Al–H stretches of iodoalumane with 3 quanta

In iodoalumane (SMILES [AlH2][I]), take 2 Al–H bonds that share their Al atom, and no other motion. With Δrᵢ a bond's extension and Morse parameters a = 1.36 Å⁻¹, let xᵢ = aᵢΔrᵢ ∈ ℝ, pᵢ = −i∂/∂xᵢ and yᵢ = 1 − exp(−xᵢ). Masses, angles and B3LYP/def2-TZVPP force constants, rounded, give in cm⁻¹

H = 32.1(p₁² + p₂²) − 1.3p₁p₂ + 30200(y₁² + y₂²) + 630y₁y₂.

With eigenvalues E₀ ≤ E₁ ≤ … counted by multiplicity, enclose the cluster E₆ to E₉, in which the bonds share 3 quanta. All claims are about this model, not about experiment.

Bounds, including derived ones and the highest Ritz value, are rounded outwards (lower ones down, upper ones up), and the fraction paid for each cross term is rounded up. Percentages come from the printed numbers.

Uncoupled, the Morse levels are 1969.183(v + ½) − 32.1(v + ½)². In products of those states the cluster's diagonal energies are 7476.7 for |30⟩, |03⟩; 7606.4 for |21⟩, |12⟩. Moving one quantum gives elements such as ⟨30|H|21⟩ = −15.1 and ⟨21|H|12⟩ = −17.5; for harmonic bonds 1 and 2 with a single quantum it would be −0.65·30.67 + 315/30.67 = −9.7, where 30.67 is √(30200/32.1). The eigenvalues of this block are the usual local-mode estimate, and are not bounds.

To count levels, pay for each cross term out of its two squares (2|ab| ≤ a² + b²). That leaves 0.979 of the pᵢ² terms and 0.989 of the yᵢ² terms, so H is at least a sum of Morse oscillators with levels 1937.651(v + ½) − 31.4259(v + ½)². It gives E₆ ≥ 7357.7, which is 116 too low. But it has just 10 states with at most 3 quanta, and the lowest of the others, |04⟩, proves E₁₀ ≥ 9044.

That is 1418 above the highest Ritz value in those 10 products, 7625.73, so Temple's inequality, with that Ritz vector's variance, gives E₉ ≥ 7622.33. For the other levels it would divide by spacings inside the cluster. Lehmann's method needs only the outer gap: if (H − λ)(H − 9044) is negative on a j-dimensional space, then E_(10−j) > λ. The table gives the distance between Lehmann's and Ritz's bounds before rounding (but with their floating-point margins), for three levels and for the widest in the cluster, which is also given relative to the cluster's spread of 151.

quanta in the basis | functions | E₀ | E₆ | E₉ | widest | widest/spread | time
≤ 3 | 10 | 0.00047 | 2.1 | 3.4 | 3.4 | 2.3% | 20 ms
≤ 5 | 21 | 2.6×10⁻⁶ | 0.28 | 0.21 | 0.52 | 0.34% | 20 ms
≤ 7 | 36 | 8.7×10⁻⁸ | 0.0033 | 0.0027 | 0.0042 | 0.0028% | 30 ms
≤ 9 | 55 | 7.1×10⁻⁸ | 6.2×10⁻⁵ | 5.9×10⁻⁵ | 6.7×10⁻⁵ | 4.4×10⁻⁵% | 40 ms

The best enclosures are 1953.07155 ≤ E₀ ≤ 1953.07156 and the following. The last column is the Ritz state's weight on products with all quanta in one bond, uncertified.

level | enclosure | block's eigenvalue | which is | weight
E₆ | [7473.61565, 7473.61572] | 7474.507 | too high | 0.98
E₇ | [7474.34148, 7474.34155] | 7475.234 | too high | 0.99
E₈ | [7590.15237, 7590.15245] | 7591.062 | too high | 0.02
E₉ | [7624.41807, 7624.41814] | 7625.285 | too high | 0.01

The same calculation encloses the lower clusters. The lowest 2 levels of a cluster span [18.401, 18.402] with 1 quantum, [5.2062, 5.2063] with 2 and [0.72576, 0.72590] with 3. So for these Al–H bonds the span provably shrinks from 1 to 3 quanta.

Gaps and ratios use the printed bounds unless stated. Intermediate decimals and uncertified values are each rounded from full precision.